# Decoupling the two spins with squares of Cholesky vectors: 4 electrons in 5 orbitals of the singlet [CH]N1BC(=C)C1

The singlet C₄H₆BN (SMILES [CH]N1BC(=C)C1, with its heavy atoms numbered from the left). Bond lengths in Å: N–B 1.45; B–H8 1.16. We keep 4 electrons in 5 localized RHF/6-31G* orbitals, and freeze the other 38. Filled in the mean field: 1 = σ(N–B), 2 = σ(B–H8). Empty: 3 = p(B), 4 = σ*(N–B), 5 = σ*(B–H8). The exchange integrals (pq|pq) listed below are rounded up, to keep the repulsion positive.

H = Σ h_pq E_pq + ½ Σ (pq|rs) (E_pq E_rs − δ_qr E_ps), where E_pq = a†_p↑ a_q↑ + a†_p↓ a_q↓. It is defined by these rounded integrals, in units of 5 millihartree, with h_pq = h_qp and (pq|rs) = (qp|rs) = (rs|pq). Any others are zero.
h11 = −450, h22 = −379, h33 = −279, h44 = −236, h55 = −209, h12 = −12, h14 = 3, h15 = −3, h24 = 10, h25 = −17, h45 = 21
(11|11) = 156, (11|22) = 66, (11|33) = 84, (11|44) = 125, (11|55) = 72, (22|22) = 129, (22|33) = 81, (22|44) = 76, (22|55) = 123, (33|33) = 92, (33|44) = 87, (33|55) = 84, (44|44) = 114, (44|55) = 81, (55|55) = 126
(12|12) = 2, (13|13) = 4, (14|14) = 28, (15|15) = 3, (23|23) = 8, (24|24) = 5, (25|25) = 29, (34|34) = 8, (35|35) = 6, (45|45) = 6
(11|14) = 20, (11|15) = −3, (11|24) = −8, (11|25) = 13, (11|45) = −1, (22|12) = 1, (22|14) = −13, (22|15) = 4, (22|24) = 3, (22|25) = −9, (22|45) = −2, (33|12) = 1, (33|14) = −9, (33|24) = −1, (33|25) = 15, (33|45) = 1, (44|14) = 8, (44|15) = −2, (44|24) = −5, (44|25) = 15, (55|14) = −13, (55|15) = 2, (55|24) = 3, (55|25) = −10
(12|14) = −2, (12|15) = 1, (12|24) = −2, (12|25) = 1, (12|45) = −2, (13|23) = 2, (13|34) = −3, (13|35) = 2, (14|15) = −1, (14|24) = −1, (14|25) = −4, (14|45) = −1, (15|24) = −2, (15|25) = −1, (15|45) = −3, (23|34) = −3, (23|35) = 6, (24|25) = −2, (24|45) = 4, (25|45) = 2, (34|35) = −3

Proved bounds are rounded outwards, and the gaps between them come from the printed numbers. Means, estimates and other approximate numbers below are rounded one at a time, so a list of them can miss its exact total in the last digit, and one that shows as zero may just be small. The bounds and gains that are used to compare choices come from unrounded coefficients, so a proof with rounded ones can differ from them. Choices that are combined are tuned again together, so their gains do not simply add.

The aim is to bound the lowest energy E of 4 electrons from below. Every level has a state with two electrons of each spin. One spin then has 10 states, against 100 for both together. So the plan is to pay for the repulsion between opposite spins with squares, and to solve what is left for each spin exactly.

## A trial state

H is small enough to diagonalize numerically, so we use the ground state and its energy to choose a short trial state, allowing up to seven configurations and 26 determinants in all. For an upper bound, mix these configurations, where |200↑↓⟩ means a†_1↑ a†_1↓ a†_4↑ a†_5↓ acting on the vacuum, and so on:
φ1 = |22000⟩
φ2 = |20002⟩
φ3 = |02020⟩
φ4 = |20200⟩
φ5 = |↑↑0↓↓⟩ + |↑↓0↑↓⟩ − 2|↑↓0↓↑⟩ − 2|↓↑0↑↓⟩ + |↓↑0↓↑⟩ + |↓↓0↑↑⟩
φ6 = |200↑↓⟩ − |200↓↑⟩
φ7 = |20020⟩
The determinant |22000⟩ has the energy −2·450 − 2·379 + 156 + 129 + 4·66 − 2·2 = −1113. By the Slater–Condon rules, the lower triangle of ⟨φi|H + 1113|φj⟩ is
φ1: 0
φ2: 29, 359
φ3: 28, 0, 420
φ4: 8, 6, 0, 231
φ5: 24, 12, 12, 0, 4878
φ6: −4, 40, 0, −6, −66, 748
φ7: 5, 6, 2, 8, −12, 40, 455
Take ψ = 200 φ1 − 16 φ2 − 13 φ3 − 6 φ4 − φ5 + 2 φ6 − 2 φ7. Then ⟨ψ|H + 1113|ψ⟩ = −186302 and ⟨ψ|ψ⟩ = 40485, so E ≤ −1113 − 186302/40485 ≤ −1117.60.

## The repulsion between the spins

For one spin, let δn1 be the occupation of orbital 1 less its value in φ1, let T12 = a†_1 a_2 + a†_2 a_1, and so on, and let X_pq be δn_p for p = q and T_pq for p < q. Then
H = −417 + H↑ + H↓ + C, with C = Σ (pq|rs) X_pq↑ X_rs↓.
Here H↑ has all the terms that act only on up electrons, along with the mean field of the down electrons in φ1, and likewise H↓. Eliminate δn5, since the δn add up to zero, and factorize C by Cholesky's method, each time taking the largest remaining diagonal element among the T that excite φ1. With the vectors rounded, and their weights lowered to keep the rest positive,
C = 28.8 L1↑ L1↓ + 27.2 L2↑ L2↓ + 7.9 L3↑ L3↓ + 4.7 L4↑ L4↓ + 3.4 L5↑ L5↓ + 2 L6↑ L6↓ + C′
L1 = T25 + 0.79 δn1 + 0.03 δn2 + 0.86 δn3 + 0.86 δn4 + 0.03 T12 − 0.14 T14 − 0.03 T15 − 0.07 T24 + 0.07 T45
L2 = T14 + 1.32 δn1 + 0.27 δn3 + 0.89 δn4 − 0.07 T12 − 0.04 T15 − 0.05 T24 − 0.03 T45
L3 = T23 + 0.25 T13 − 0.38 T34 + 0.75 T35
L4 = T24 − 1.59 δn1 + 0.01 δn2 − 0.4 δn3 − 1.06 δn4 − 0.42 T12 + 0.02 T14 − 0.44 T15 + 0.86 T45
L5 = T13 + 0.01 T23 − 0.64 T34 + 0.15 T35
L6 = T15 − 3.05 δn1 + 1.01 δn2 − 0.89 δn3 − 2.22 δn4 + 0.04 T12 − 0.02 T24 − 0.07 T25 − 0.59 T45
Exact elimination shows that the matrix of C′ is positive too, so C′ is a sum of more such terms.

## The plain squares

The square (L↑ + L↓)² shows that L↑ L↓ ≥ −½ L↑² − ½ L↓². Using this for every term cancels the repulsion within each spin too, and leaves each spin the one-electron operator
F = −386.5 − 102.5 δn1 − 75.5 δn2 − 8 δn3 + 85.5 δn4 + 96 δn5 − 10.5 T12 + 7 T14 − 1.5 T15 + 2.5 T24 − 5 T25 + 18 T45
Its lowest eigenvalue, rounded down and checked in exact arithmetic, gives Onsager's bound, E ≥ −417 − 2·386.97 = −1190.94, which is about 73.34 below the upper bound. In φ1, each T_ia from a filled to an empty orbital has ⟨T_ia²⟩ = 1, so these squares have the mean Σ (ia|ia) = 4 + 28 + 3 + 8 + 5 + 29 = 77.

## Squares that nearly vanish

Let A be the anti-Hermitian partner of L, with a†_i a_a − a†_a a_i in place of each such T_ia, and no other terms. Then L + A annihilates φ1. For any w > 0 and any y,
w |L↑ + y A↑ + L↓/4w|² = ½ L↑ L↓ + w |L↑ + y A↑|² + L↓²/16w,
where |B|² = B†B, and the same square with the spins exchanged pays for the other half. The plain square has w = ¼ and y = 0. With y near 1, a larger w lowers φ1 less, but lowers the state that L excites more. Suppose that L has the weight K, and that the state excited by its first T lies Δ above φ1 in F. If nothing else mattered, the best values would be w = √(Δ² + K²)/4K and y = Δ/√(Δ² + K²), and would raise the bound by K + Δ − √(Δ² + K²).

That estimate takes each vector alone, and ignores all other states and terms. The last column is what each really adds to those above it, with every w and y tuned (computed, not proved).

| vector | K | Δ | estimated w | estimated gain | computed gain |
| --- | --- | --- | --- | --- | --- |
| L1 | 28.8 | 171.5 | 1.5 | 26.40 | 24.70 |
| L2 | 27.2 | 188 | 1.7 | 25.24 | 24.91 |
| L3 | 7.9 | 67.5 | 2.2 | 7.44 | 8.58 |
| L4 | 4.7 | 161 | 8.6 | 4.63 | 5.59 |
| L5 | 3.4 | 94.5 | 7.0 | 3.34 | 2.71 |
| L6 | 2 | 198.5 | 24.8 | 1.99 | 1.48 |

Treat L1, L2, L3, L4, L5 and L6, and keep the plain squares for the rest. Each spin is then left with the matrix F − Σ K (w |L + y A|² + L²/16w − ½ L²). Rounding can spoil the best w and y, so for a proof we tune them three times, with different safety margins, and keep the best rounded set.
Tuning gives (w, y) = (1.17, 0.97) for L1, (w, y) = (1.13, 0.99) for L2, (w, y) = (0.74, 1.01) for L3, (w, y) = (1.48, 1.06) for L4, (w, y) = (0.85, 0.98) for L5 and (w, y) = (0.66, 0.96) for L6. With one spin's occupations written in a row, the lowest diagonal elements of its matrix are then about
11000: −352.9, 10100: −347.5, 01100: −321.3, 01010: −305.3, 00110: −326.0, 10001: −325.8, 00101: −312.5, 00011: −302.2
Its lowest eigenvector has a weight of about 0.99 on the mean field, and its lowest eigenvalue is at least −352.99. So E ≥ −417 − 2·352.99 = −1122.98.

The lower bound is at most 5.38 below the upper bound. Evaluating each nonnegative part in ψ shows where that slack lies.

| part | slack |
| --- | --- |
| the squares for L1 | 0.29 |
| the squares for L2 | 0.68 |
| the squares for L3 | 1.08 |
| the squares for L4 | 0.57 |
| the squares for L5 | 0.52 |
| the squares for L6 | 0.45 |
| the plain squares for the rest of C | 1.00 |
| each spin's matrix, above its lowest eigenvalue | 0.78 |
| rounding of the total and of the rows above | 0.01 |

We also tried measuring each X in the squares from a new centre, found by a numerical search. A proof with the new centres raises the bound by only about 0.30, so keep the simpler one.

## Result

So −1122.98 ≤ E ≤ −1117.60 is proved for this Hamiltonian. The window is 5.38 wide (about 27 millihartree), against the 4.6 by which the upper bound lies below the mean-field determinant. Diagonalizing in floating point gives E ≈ −1117.77, which isn't part of the proof.

# The same method for one C–H σ bond and one C–S σ bond of the methanethiolate ion with its C–H5 bond stretched to 1.70 Å

The methanethiolate ion (CH₃S⁻, SMILES C[S-]), with its C–H5 bond stretched from 1.10 to 1.70 Å. Bond lengths in Å: C–S 1.81. We keep 4 electrons in 4 localized RHF/def2-SVP orbitals, and freeze the other 22. Filled in the mean field: 1 = σ(C–S), 2 = σ(C–H5). Empty: 3 = σ*(C–H5), 4 = σ*(C–S). The exchange integrals (pq|pq) listed below are rounded up, to keep the repulsion positive.

H = Σ h_pq E_pq + ½ Σ (pq|rs) (E_pq E_rs − δ_qr E_ps), where E_pq = a†_p↑ a_q↑ + a†_p↓ a_q↓. It is defined by these rounded integrals, in units of 5 millihartree, with h_pq = h_qp and (pq|rs) = (qp|rs) = (rs|pq). Any others are zero.
h11 = −342, h22 = −271, h33 = −226, h44 = −178, h12 = −15, h13 = −7, h14 = −38, h23 = −31, h24 = −5, h34 = −9
(11|11) = 125, (11|22) = 64, (11|33) = 79, (11|44) = 105, (22|22) = 100, (22|33) = 95, (22|44) = 58, (33|33) = 103, (33|44) = 73, (44|44) = 99
(12|12) = 3, (13|13) = 5, (14|14) = 26, (23|23) = 29, (24|24) = 2, (34|34) = 5
(11|14) = 12, (11|23) = 20, (11|24) = 4, (11|34) = −1, (22|12) = 5, (22|13) = 4, (22|14) = 14, (22|23) = −7, (22|24) = −1, (22|34) = 3, (33|12) = 4, (33|13) = 3, (33|14) = 20, (33|23) = 7, (33|34) = 1, (44|14) = 6, (44|23) = 18, (44|24) = 3, (44|34) = −1
(12|13) = 3, (12|14) = 2, (12|23) = 1, (12|24) = 1, (12|34) = 3, (13|14) = 1, (13|24) = 2, (13|34) = 4, (14|23) = 9, (14|24) = −1, (14|34) = −1, (23|24) = 2, (23|34) = −2, (24|34) = 2

The aim is to bound the lowest energy E of 4 electrons from below. Every level has a state with two electrons of each spin. One spin then has 6 states, against 36 for both together.

## A trial state

H is small enough to diagonalize numerically, so we use the ground state and its energy to choose a short trial state, allowing up to seven configurations and 26 determinants in all. For an upper bound, mix these configurations, where |2↑↓0⟩ means a†_1↑ a†_1↓ a†_2↑ a†_3↓ acting on the vacuum, and so on:
φ1 = |2200⟩
φ2 = |2020⟩
φ3 = |0202⟩
φ4 = |↑↑↓↓⟩ − 2|↑↓↑↓⟩ + |↑↓↓↑⟩ + |↓↑↑↓⟩ − 2|↓↑↓↑⟩ + |↓↓↑↑⟩
φ5 = |2↑↓0⟩ − |2↓↑0⟩
φ6 = |0022⟩
φ7 = |20↑↓⟩ − |20↓↑⟩
The determinant |2200⟩ has the energy −2·342 − 2·271 + 125 + 100 + 4·64 − 2·3 = −751. By the Slater–Condon rules, the lower triangle of ⟨φi|H + 751|φj⟩ is
φ1: 0
φ2: 29, 149
φ3: 26, 0, 280
φ4: 54, 36, 36, 2790
φ5: −2, 26, 0, 42, 194
φ6: 0, 26, 29, 54, 0, 427
φ7: 4, −22, 0, 60, −2, −2, 406
Take ψ = 200 φ1 − 38 φ2 − 18 φ3 − 3 φ4 + 7 φ5 + 4 φ6 − 3 φ7. Then ⟨ψ|H + 751|ψ⟩ = −372902 and ⟨ψ|ψ⟩ = 42008, so E ≤ −751 − 372902/42008 ≤ −759.87.

## The repulsion between the spins

For one spin, let δn1 be the occupation of orbital 1 less its value in φ1, let T12 = a†_1 a_2 + a†_2 a_1, and so on, and let X_pq be δn_p for p = q and T_pq for p < q. Then
H = −353 + H↑ + H↓ + C, with C = Σ (pq|rs) X_pq↑ X_rs↓.
Eliminate δn4, since the δn add up to zero, and factorize C by Cholesky's method, each time taking the largest remaining diagonal element among the T that excite φ1. With the vectors rounded, and their weights lowered to keep the rest positive,
C = 28.8 L1↑ L1↓ + 23 L2↑ L2↓ + 4.9 L3↑ L3↓ + 0.8 L4↑ L4↓ + C′
L1 = T23 + 0.07 δn1 − 0.86 δn2 − 0.38 δn3 + 0.03 T12 + 0.31 T14 + 0.07 T24 − 0.07 T34
L2 = T14 + 0.23 δn1 + 0.67 δn2 + 0.75 δn3 + 0.07 T12 + 0.04 T13 − 0.07 T24 − 0.02 T34
L3 = T13 − 0.04 δn1 + 0.68 δn2 + 0.47 δn3 + 0.59 T12 + 0.02 T14 + 0.42 T24 + 0.81 T34
L4 = T24 + 1.49 δn1 − 2.93 δn2 − 2.26 δn3 − 0.18 T12 + 0.01 T13 − 0.06 T14 − 0.02 T23 + 0.5 T34
Exact elimination shows that the matrix of C′ is positive too, so C′ is a sum of more such terms.

## The plain squares

The square (L↑ + L↓)² shows that L↑ L↓ ≥ −½ L↑² − ½ L↓². Using this for every term cancels the repulsion within each spin too, and leaves each spin the one-electron operator
F = −230 − 43.5 δn1 − 10 δn2 + 51 δn3 + 82 δn4 − 7 T12 − 0.5 T13 + 2.5 T14 − 7.5 T23 − 6.5 T34
Its lowest eigenvalue, rounded down and checked in exact arithmetic, gives Onsager's bound, E ≥ −353 − 2·230.98 = −814.96, which is about 55.09 below the upper bound. In φ1, each T_ia from a filled to an empty orbital has ⟨T_ia²⟩ = 1, so these squares have the mean Σ (ia|ia) = 5 + 26 + 29 + 2 = 62.

## Squares that nearly vanish

The last column is what each really adds to those above it, with every w and y tuned (computed, not proved).

| vector | K | Δ | estimated w | estimated gain | computed gain |
| --- | --- | --- | --- | --- | --- |
| L1 | 28.8 | 61 | 0.6 | 22.34 | 22.79 |
| L2 | 23 | 125.5 | 1.4 | 20.91 | 19.70 |
| L3 | 4.9 | 94.5 | 4.8 | 4.77 | 3.51 |
| L4 | 0.8 | 92 | 28.8 | 0.80 | 0.82 |

Treat L1, L2, L3 and L4, and keep the plain squares for the rest.
Tuning gives (w, y) = (0.46, 0.85) for L1, (w, y) = (1.12, 0.98) for L2, (w, y) = (0.54, 1) for L3 and (w, y) = (0.59, 1.24) for L4. With one spin's occupations written in a row, the diagonal elements of its matrix are then about
1100: −206.0, 1010: −194.4, 0110: −151.7, 1001: −151.9, 0101: −190.5, 0011: −186.5
Its lowest eigenvector has a weight of about 0.89 on the mean field, and its lowest eigenvalue is at least −207.57. So E ≥ −353 − 2·207.57 = −768.14.

The lower bound is at most 8.27 below the upper bound.

| part | slack |
| --- | --- |
| the squares for L1 | 1.53 |
| the squares for L2 | 0.44 |
| the squares for L3 | 1.34 |
| the squares for L4 | 0.32 |
| the plain squares for the rest of C | 1.14 |
| each spin's matrix, above its lowest eigenvalue | 3.48 |
| rounding of the total and of the rows above | 0.02 |

## Recentring

Each spin can now move away from the mean field without paying for the repulsion between the two spins' displacements. To make it pay, measure each X from a new centre x. Then
C = Σ (pq|rs) [(X↑ − x)_pq (X↓ − x)_rs + x_pq (X↑ + X↓ − x)_rs].
Treat the first term as before, with the same A, and give each spin its own linear term and half of the constant. The best centres are the means of the X in the lowest state, or mixture of states, that results.

In the present eigenvector, the largest means are about 0.11 for δn3, −0.13 for T14 and 0.59 for T23. A numerical search leads to the centres −0.02 for δn1, −0.05 for δn2, 0.05 for δn3, 0.02 for δn4, 0.01 for T12, −0.02 for T13, −0.04 for T14, 0.05 for T23 and 0.01 for T34.
Tuning gives (w, y) = (0.55, 0.82) for L1, (w, y) = (1.06, 0.97) for L2, (w, y) = (1.04, 1.13) for L3 and (w, y) = (0.67, 0.99) for L4. With one spin's occupations written in a row, the diagonal elements of its matrix are then about
1100: −205.6, 1010: −201.5, 0110: −170.7, 1001: −151.9, 0101: −185.9, 0011: −198.6
Its lowest eigenvector has a weight of about 0.99 on the mean field, and its lowest eigenvalue is at least −205.66. So E ≥ −353 − 2·205.66 = −764.32.

The lower bound is at most 4.45 below the upper bound.

| part | slack |
| --- | --- |
| the squares for L1 | 0.88 |
| the squares for L2 | 0.60 |
| the squares for L3 | 1.03 |
| the squares for L4 | 0.26 |
| the plain squares for the rest of C | 1.13 |
| each spin's matrix, above its lowest eigenvalue | 0.54 |
| rounding of the total and of the rows above | 0.01 |

## Result

So −764.32 ≤ E ≤ −759.87 is proved for this Hamiltonian. The window is 4.45 wide (about 22 millihartree), against the 8.87 by which the upper bound lies below the mean-field determinant. Diagonalizing in floating point gives E ≈ −760.08, which isn't part of the proof.

# The same method for 4 electrons in 6 orbitals of BeCl⁺ at 2.15 Å

BeCl⁺, with its nuclei 2.15 Å apart along z. We keep 4 electrons in 6 localized RHF/cc-pVDZ orbitals, and freeze the other 16. Filled in the mean field: 1 = σ(Be–Cl), 2 = px(Cl). Empty: 3 = px(Be), 4 = py(Be), 5 = σ*(Be–Cl), 6 = outer hybrid(Cl). Outer orbitals lie beyond the valence shells. The exchange integrals (pq|pq) listed below are rounded up, to keep the repulsion positive.

H = Σ h_pq E_pq + ½ Σ (pq|rs) (E_pq E_rs − δ_qr E_ps), where E_pq = a†_p↑ a_q↑ + a†_p↓ a_q↓. It is defined by these rounded integrals, in millihartree, with h_pq = h_qp and (pq|rs) = (qp|rs) = (rs|pq). Any others are zero.
h11 = −2212, h22 = −1971, h33 = −1223, h44 = −1228, h55 = −1525, h66 = −1000, h15 = 241, h23 = 107, h26 = 258, h36 = −41
(11|11) = 537, (11|22) = 424, (11|33) = 303, (11|44) = 303, (11|55) = 430, (11|66) = 430, (22|22) = 507, (22|33) = 237, (22|44) = 229, (22|55) = 359, (22|66) = 472, (33|33) = 359, (33|44) = 323, (33|55) = 307, (33|66) = 226, (44|44) = 359, (44|55) = 307, (44|66) = 221, (55|55) = 385, (55|66) = 358, (66|66) = 473
(12|12) = 39, (13|13) = 19, (14|14) = 19, (15|15) = 99, (16|16) = 43, (23|23) = 23, (24|24) = 3, (25|25) = 17, (26|26) = 82, (34|34) = 19, (35|35) = 39, (36|36) = 7, (45|45) = 39, (46|46) = 1, (56|56) = 39
(11|15) = −60, (11|23) = −19, (11|26) = −106, (11|36) = 27, (22|15) = −98, (22|23) = −62, (22|26) = −80, (22|36) = 24, (33|15) = 50, (33|23) = 27, (33|26) = −26, (33|36) = 2, (44|15) = 50, (44|23) = 21, (44|26) = −26, (44|36) = 3, (55|15) = −21, (55|23) = −8, (55|26) = −66, (55|36) = 17, (66|15) = −108, (66|23) = −55, (66|26) = −84, (66|36) = 24
(12|13) = 8, (12|16) = −33, (12|25) = −14, (12|35) = 20, (12|56) = 31, (13|16) = 1, (13|25) = 9, (13|35) = 25, (13|56) = 2, (14|45) = 25, (15|23) = 37, (15|26) = 39, (15|36) = −10, (16|25) = 17, (16|35) = −8, (16|56) = −38, (23|26) = 11, (23|36) = −3, (24|34) = 3, (25|35) = 5, (25|56) = −12, (26|36) = −19, (35|56) = 11

The aim is to bound the lowest energy E of 4 electrons from below. Every level has a state with two electrons of each spin. One spin then has 15 states, against 225 for both together.

## A trial state

H is small enough to diagonalize numerically, so we use the ground state and its energy to choose a short trial state, allowing up to seven configurations and 26 determinants in all. For an upper bound, mix these configurations, where |2↑↓000⟩ means a†_1↑ a†_1↓ a†_2↑ a†_3↓ acting on the vacuum, and so on:
φ1 = |220000⟩
φ2 = |020020⟩
φ3 = |↑↑↓0↓0⟩ − 2|↑↓↑0↓0⟩ + |↑↓↓0↑0⟩ + |↓↑↑0↓0⟩ − 2|↓↑↓0↑0⟩ + |↓↓↑0↑0⟩
φ4 = |200002⟩
φ5 = |↑↑00↓↓⟩ + |↑↓00↑↓⟩ − 2|↑↓00↓↑⟩ − 2|↓↑00↑↓⟩ + |↓↑00↓↑⟩ + |↓↓00↑↑⟩
φ6 = |020002⟩
φ7 = |2↑↓000⟩ − |2↓↑000⟩
The determinant |220000⟩ has the energy −2·2212 − 2·1971 + 537 + 507 + 4·424 − 2·39 = −5704. By the Slater–Condon rules, the lower triangle of ⟨φi|H + 5704|φj⟩ is
φ1: 0
φ2: 99, 1006
φ3: 222, 102, 10764
φ4: 82, 0, 0, 1924
φ5: −234, −48, −444, −48, 18462
φ6: 43, 39, 0, 39, 186, 2466
φ7: −2, 0, 882, −38, 60, 0, 558
Take ψ = 100 φ1 − 9 φ2 − 2 φ3 − 4 φ4 + φ5 − 2 φ6 + 3 φ7. Then ⟨ψ|H + 5704|ψ⟩ = −210458 and ⟨ψ|ψ⟩ = 10179, so E ≤ −5704 − 210458/10179 ≤ −5724.6.

## The repulsion between the spins

For one spin, let δn1 be the occupation of orbital 1 less its value in φ1, let T12 = a†_1 a_2 + a†_2 a_1, and so on, and let X_pq be δn_p for p = q and T_pq for p < q. Then
H = −1892 + H↑ + H↓ + C, with C = Σ (pq|rs) X_pq↑ X_rs↓.
Eliminate δn6, since the δn add up to zero, and factorize C by Cholesky's method, each time taking the largest remaining diagonal element among the T that excite φ1. Stop at a limit of seven vectors. With the vectors rounded, and their weights lowered to keep the rest positive,
C = 98 L1↑ L1↓ + 66 L2↑ L2↓ + 42 L3↑ L3↓ + 18 L4↑ L4↓ + 18 L5↑ L5↓ + 9 L6↑ L6↓ + 6 L7↑ L7↓ + C′
L1 = T15 + 0.48 δn1 + 0.1 δn2 + 1.6 δn3 + 1.6 δn4 + 0.88 δn5 + 0.37 T23 + 0.39 T26 − 0.1 T36
L2 = T26 − 0.6 δn1 − 0.05 δn3 − 0.05 δn4 − 0.23 δn5 + 0.01 T15 − 0.05 T23 − 0.23 T36
L3 = T16 − 0.77 T12 + 0.02 T13 + 0.4 T25 − 0.19 T35 − 0.88 T56
L4 = T14 + 1.32 T45
L5 = T13 + 0.46 T12 + 0.01 T16 + 0.46 T25 + 1.33 T35 + 0.14 T56
L6 = T23 + 1.76 δn1 − 1.13 δn2 + 2.53 δn3 + 1.89 δn4 + 1.52 δn5 + 0.08 T15 + 0.02 T26 − 0.01 T36
L7 = T25 − 0.75 T12 + 0.06 T13 + 0.02 T16 − 0.44 T35 + 0.25 T56
Exact elimination shows that the matrix of C′ is positive too, so C′ is a sum of more such terms.

## The plain squares

The square (L↑ + L↓)² shows that L↑ L↓ ≥ −½ L↑² − ½ L↓². Using this for every term cancels the repulsion within each spin too, and leaves each spin the one-electron operator
F = −2058.5 − 668 δn1 − 444.5 δn2 − 376 δn3 − 384 δn4 − 256 δn5 + 481.5 δn6 − 33.5 T15 − 36 T23 − 8 T26 + 36.5 T36
Its lowest eigenvalue, rounded down and checked in exact arithmetic, gives Onsager's bound, E ≥ −1892 − 2·2076.7 = −6045.4, which is about 320.8 below the upper bound. In φ1, each T_ia from a filled to an empty orbital has ⟨T_ia²⟩ = 1, so these squares have the mean Σ (ia|ia) = 19 + 19 + 99 + 43 + 23 + 3 + 17 + 82 = 305.

## Squares that nearly vanish

The last column is what each really adds to those above it, with every w and y tuned (computed, not proved).

| vector | K | Δ | estimated w | estimated gain | computed gain |
| --- | --- | --- | --- | --- | --- |
| L1 | 98 | 412 | 1.1 | 86.5 | 96.3 |
| L2 | 66 | 926 | 3.5 | 63.7 | 28.1 |
| L3 | 42 | 1149.5 | 6.8 | 41.2 | 25.7 |
| L4 | 18 | 284 | 4.0 | 17.4 | 20.3 |
| L5 | 18 | 292 | 4.1 | 17.4 | 10.1 |
| L6 | 9 | 68.5 | 1.9 | 8.4 | 11.6 |
| L7 | 6 | 188.5 | 7.9 | 5.9 | 0.3 |

Treat L1, L2, L3, L4, L5 and L6, and keep the plain squares for the rest.
Tuning gives (w, y) = (0.32, 0.98) for L1, (w, y) = (0.84, 0.67) for L2, (w, y) = (0.46, 0.94) for L3, (w, y) = (1.2, 1.08) for L4, (w, y) = (0.32, 1.29) for L5 and (w, y) = (0.27, 1.38) for L6. With one spin's occupations written in a row, the lowest diagonal elements of its matrix are then about
110000: −1964, 101000: −1970, 011000: −1776, 100100: −1978, 010100: −1860, 001100: −1884, 100010: −1889, 000110: −1791
Its lowest eigenvector has a weight of about 0.00 on the mean field, and its lowest eigenvalue is at least −1980.7. So E ≥ −1892 − 2·1980.7 = −5853.4.

The lower bound is at most 128.8 below the upper bound.

| part | slack |
| --- | --- |
| the squares for L1 | 27.0 |
| the squares for L2 | 17.0 |
| the squares for L3 | 11.8 |
| the squares for L4 | 3.0 |
| the squares for L5 | 9.3 |
| the squares for L6 | 5.8 |
| the plain squares for the rest of C | 16.1 |
| each spin's matrix, above its lowest eigenvalue | 38.7 |
| rounding of the total and of the rows above | 0.1 |

## Recentring

Each spin can now move away from the mean field without paying for the repulsion between the two spins' displacements. To make it pay, measure each X from a new centre x.

In the present eigenvector, the largest means are about −1.00 for δn2, 1.00 for δn4 and −0.25 for T15. With every vector treated, and the centres tuned to suit, going back to the plain square would lose about 3.5 for L7 (computed, not proved). So treat L7 too. For that choice, a numerical search leads to the centres −0.01 for δn1, −0.12 for δn2, 0.11 for δn3, 0.01 for δn4, 0.01 for δn5, −0.11 for T15, 0.08 for T23, −0.01 for T26 and −0.01 for T36.
Tuning gives (w, y) = (0.49, 0.86) for L1, (w, y) = (1.84, 0.98) for L2, (w, y) = (0.96, 1.03) for L3, (w, y) = (1.24, 0.92) for L4, (w, y) = (0.61, 1.07) for L5, (w, y) = (0.3, 0.9) for L6 and (w, y) = (0.69, 0.94) for L7. With one spin's occupations written in a row, the lowest diagonal elements of its matrix are then about
110000: −1943, 101000: −1933, 100100: −1934, 010100: −1847, 001100: −1874, 100010: −1916, 001010: −1832, 000110: −1832
Its lowest eigenvector has a weight of about 0.99 on the mean field, and its lowest eigenvalue is at least −1944.8. So E ≥ −1892 − 2·1944.8 = −5781.6.

The lower bound is at most 57.0 below the upper bound.

| part | slack |
| --- | --- |
| the squares for L1 | 14.2 |
| the squares for L2 | 1.9 |
| the squares for L3 | 5.3 |
| the squares for L4 | 2.9 |
| the squares for L5 | 4.5 |
| the squares for L6 | 8.4 |
| the squares for L7 | 1.2 |
| the plain squares for the rest of C | 11.7 |
| each spin's matrix, above its lowest eigenvalue | 6.8 |
| rounding of the total and of the rows above | 0.1 |

## Result

So −5781.6 ≤ E ≤ −5724.6 is proved for this Hamiltonian. The window is 57.0 millihartree wide, against the 20.6 by which the upper bound lies below the mean-field determinant. Diagonalizing in floating point gives E ≈ −5727.3, which isn't part of the proof.